Sharing out the kinetic energy in H₆⁵⁺ as a piece of the triangular lattice

Nuclei 1–6, each of charge 1, are fixed in the xy plane at (0,0), (0,2), (1,1), (2,0), (2,2) and (3,1), with x in units of 1.25 and y in units of 1.25√3. An electron in ℝ³, at distances r₁, …, r₆ from them, has H = −½Δ − 1/r₁ − … − 1/r₆ in atomic units. How well do fragments of fewer than 6 nuclei bound its ground energy E from below?

Bounds are rounded outwards (lower ones down, upper ones up). Gaps, and the percentages of them closed, come from the printed bounds.

The point group C₂v makes the sites within {1,2} and {4,5} equivalent. The distances are
site | to 1 | to 2 | to 3 | to 4 | to 5 | to 6
1 | 0 | 4.33 | 2.5 | 2.5 | 5 | 4.33
3 | 2.5 | 2.5 | 0 | 2.5 | 2.5 | 2.5
4 | 2.5 | 5 | 2.5 | 0 | 4.33 | 2.5
6 | 4.33 | 4.33 | 2.5 | 2.5 | 2.5 | 0

If H is an average of Hamiltonians with charges on fewer sites, E is at least the average of their ground energies, since H's ground state is a trial state for each of these fragments. If each fragment's weight is shared among its images under C₂v, it's enough to match the total charges 2 on {1,2}, 1 on {3}, 2 on {4,5} and 1 on {6}. Single atoms do best with charge 6 each and the weights 1/3, 1/6, 1/3 and 1/6, which gives E ≥ −18. For more sites, a search with linear programs picks weights, and charges in steps of 0.5. Beyond pairs it skips some sets of sites, favouring the most spread out. Pairs are certified in spheroidal coordinates, larger fragments by Birman–Schwinger.

With nearest-neighbour pairs:
−½Δ − 3/r₁ − 3/r₄ (sites 2.5 apart) ≥ −5.735, weight 2/3
−½Δ − 3/r₃ − 3/r₆ (sites 2.5 apart) ≥ −5.735, weight 1/3
The charges add up: (2/3)(3) = 2 on {1,2}; (1/3)(3) = 1 on {3}; (2/3)(3) = 2 on {4,5}; (1/3)(3) = 1 on {6}. So E ≥ −(2/3)(5.735) − (1/3)(5.735) ≥ −5.735.

With all pairs:
−½Δ − 3/r₁ − 3/r₅ (sites 5 apart) ≥ −5.101, weight 2/3
−½Δ − 3/r₃ − 3/r₆ (sites 2.5 apart) ≥ −5.735, weight 1/3
The charges add up: (2/3)(3) = 2 on {1,2}; (1/3)(3) = 1 on {3}; (2/3)(3) = 2 on {4,5}; (1/3)(3) = 1 on {6}. So E ≥ −(2/3)(5.101) − (1/3)(5.735) ≥ −5.313.

With triples:
−½Δ − 2/r₁ − 2/r₂ − 2/r₆ (sites 4.33, 4.33, 4.33 apart) ≥ −2.962, weight 1/2
−½Δ − 2/r₃ − 2/r₄ − 2/r₅ (sites 2.5, 2.5, 4.33 apart) ≥ −3.650, weight 1/2
The charges add up: (1/2)(4) = 2 on {1,2}; (1/2)(2) = 1 on {3}; (1/2)(4) = 2 on {4,5}; (1/2)(2) = 1 on {6}. So E ≥ −(1/2)(2.962) − (1/2)(3.650) ≥ −3.306.

With quadruples:
−½Δ − 1.5/r₁ − 1.5/r₂ − 1.5/r₃ − 1.5/r₆ (sites 4.33, 2.5, 4.33, 2.5, 4.33, 2.5 apart) ≥ −2.957, weight 1/3
−½Δ − 1.5/r₁ − 1.5/r₃ − 1.5/r₄ − 1.5/r₅ (sites 2.5, 2.5, 5, 2.5, 2.5, 4.33 apart) ≥ −3.033, weight 1/3
−½Δ − 1.5/r₁ − 1.5/r₄ − 1.5/r₅ − 1.5/r₆ (sites 2.5, 5, 4.33, 4.33, 2.5, 2.5 apart) ≥ −2.819, weight 1/3
The charges add up: (1/3)(3) + (1/3)(1.5) + (1/3)(1.5) = 2 on {1,2}; (1/3)(1.5) + (1/3)(1.5) = 1 on {3}; (1/3)(3) + (1/3)(3) = 2 on {4,5}; (1/3)(1.5) + (1/3)(1.5) = 1 on {6}. So E ≥ −(1/3)(2.957) − (1/3)(3.033) − (1/3)(2.819) ≥ −2.937.

All 6 nuclei together, with 12 Sturmian shells each, give −2.5634 ≤ E ≤ −2.5570 in 1.8 s. Gaps are measured from −2.5570.
fragments | site sets tried | lower | gap/(−E) | previous gap closed | added time
atoms | 4 | −18 | 604% | – | –
nearest-neighbour pairs | 5 | −5.735 | 124% | 79% | 0.1 s
all pairs | 9 | −5.313 | 108% | 13% | 0.1 s
triples | 9 | −3.306 | 29% | 73% | 5.3 s
quadruples | 6 | −2.937 | 15% | 49% | 14 s

By weight, the chosen pairs are 4.17 apart, against 3.32 over all 15 pairs. Searching again without one pair and its equivalents takes −5.313 to −5.375 for {1,5} and −5.344 for {3,6}. The pair bound lets each fragment choose its own state, with these uncertified moments:
state | ⟨−½Δ⟩ | ⟨1/r⟩ at 1,2 | ⟨1/r⟩ at 3 | ⟨1/r⟩ at 4,5 | ⟨1/r⟩ at 6
{1,5}, charges 3, 3 | 4.50 | 1.60 | – | 1.60 | –
{3,6}, charges 3, 3 | 4.33 | – | 1.68 | – | 1.68
all 6 | 0.55 | 0.375 | 0.920 | 0.465 | 0.513
On average they pay 4.44 of kinetic energy for 9.75 of attraction, where the real state pays 0.55 for 3.1.

The nuclei repel by at least 4.923, so the −5.313 from all pairs, unlike the atoms' bound, puts this geometry above −0.5, the energy of hydrogen and 5 distant bare nuclei.